Frustrating spins 1/2 on an 8-site fragment of the face-centred cubic lattice

All 8 sites have spin s = 1/2. H = Σ J Sᵢ·Sⱼ over 14 bonds:
J = 1 on 1–2, 1–4, 1–5, 3–4, 3–6, 3–7
J = −1 on 5–8, 7–8
J = x on 1–3, 2–5, 4–5, 4–7, 5–7, 6–7
As x rises from 0, bound the first point x* at which the ground state's total spin changes.

Bounds are rounded outwards (lower ones down, upper ones up), and the intercepts and slopes of the states' lines are rounded up. Percentages come from the printed bounds.

Write H = A + xB. For x ≤ 0, Lieb–Mattis applies to the sublattices {1,3} and {2,4…8}, of spins 2×1/2 = 1 and 6×1/2 = 3, so S = 2. Let E be the lowest energy with S = 2, and F that of the other 4 sectors. Certified diagonalization (<0.1 s) gives, at x = 0:
S | multiplets | energy ≥ | slope ⟨B⟩ ≤
0 | 14 | −2.238 | −0.274
1 | 28 | −2.511 | 0.814
2 | 20 | −2.895 | 1.302
3 | 7 | −1.191 | 1.382
4 | 1 | 0.999 | 1.501

Split B into solvable pieces, with S(…) summing spins:
  0.5 S₅·S(2,4,7) ≥ −0.5×(1/2)×(3/2 + 1) = −0.625; likewise S₇·S(4,5,6)
  0.5 S₅·S(2,4) ≥ −0.5×(1/2)×(1 + 1) = −0.5; likewise S₇·S(4,6)
  S₁·S₃ ≥ −(1/2)×(1/2 + 1) = −0.75
Pairs in several pieces get their full J: 2×0.5 = 1 on 2–5, 4–5, 5–7 (and pairs equivalent by symmetry). So B ≥ −2×0.625 − 2×0.5 − 0.75 = −3. By Weyl, F ≥ −2.511 − 3x while E's state at x = 0 gives E ≤ −2.894 + 1.302x, so x* ≥ 0.383/4.302 ≥ 0.0890.

E and F are concave, so they lie above their chords and below their states' lines ⟨A⟩ + x⟨B⟩. The spin holds while one of E's lines is under F's chords, and has changed once one of F's lines is under E's chords. A coarse scan first finds the spin changed at x = 0.5, so start there.
x = 0.5: E ≥ −2.284 with line −2.835 + 1.104x, and F ≥ −2.551 (S = 1) with line −2.268 − 0.563x.
  −2.894 + 1.302x minus F's chord is −0.383 at 0 and 0.308 at 0.5, so x* ≥ 0.5×0.383/0.691 ≥ 0.277.
  −2.268 − 0.563x minus E's chord is 0.627 at 0 and −0.2655 at 0.5, so x* ≤ 0.5×0.627/0.8925 ≤ 0.352.
x = 0.3: E ≥ −2.516 with line −2.879 + 1.212x, and F ≥ −2.467 (S = 1) with line −2.385 − 0.269x.
  [0, 0.3] is safe: at worst, at 0.3, −2.515 < −2.467.
  −2.879 + 1.212x minus F's chord is −0.0484 at 0.3 and 0.278 at 0.5, so x* ≥ 0.3 + 0.2×0.0484/0.3264 ≥ 0.3296.
  −2.385 − 0.269x minus E's chord is 0.0503 at 0.3 and −0.2355 at 0.5, so x* ≤ 0.3 + 0.2×0.0503/0.2858 ≤ 0.3352.
x = 0.338: E ≥ −2.4702 with line −2.874 + 1.1952x, and F ≥ −2.4779 (S = 1) with line −2.3663 − 0.33x.
  −2.874 + 1.1952x minus F's chord is −0.04844 at 0.3 and 0.0078776 at 0.338, so x* ≥ 0.3 + 0.038×0.04844/0.0563176 ≥ 0.3326.
  −2.3663 − 0.33x minus E's chord is 0.0507 at 0.3 and −0.00764 at 0.338, so x* ≤ 0.3 + 0.038×0.0507/0.05834 ≤ 0.3331.

So 0.3326 ≤ x* ≤ 0.3331. The width is 0.15% of the lower end, and Weyl's bound reached 27% of that end. To first order in x, S = 0 would cross at (−2.238 + 2.895)/(1.302 + 0.274) ≈ 0.417. Classical spins start to cant near 0.333. Further diagonalization finds a ground state with S = 1 at x = 0.334 and 0.5; S = 0 at x = 1, 1.5, 2, 3, 5 and 10.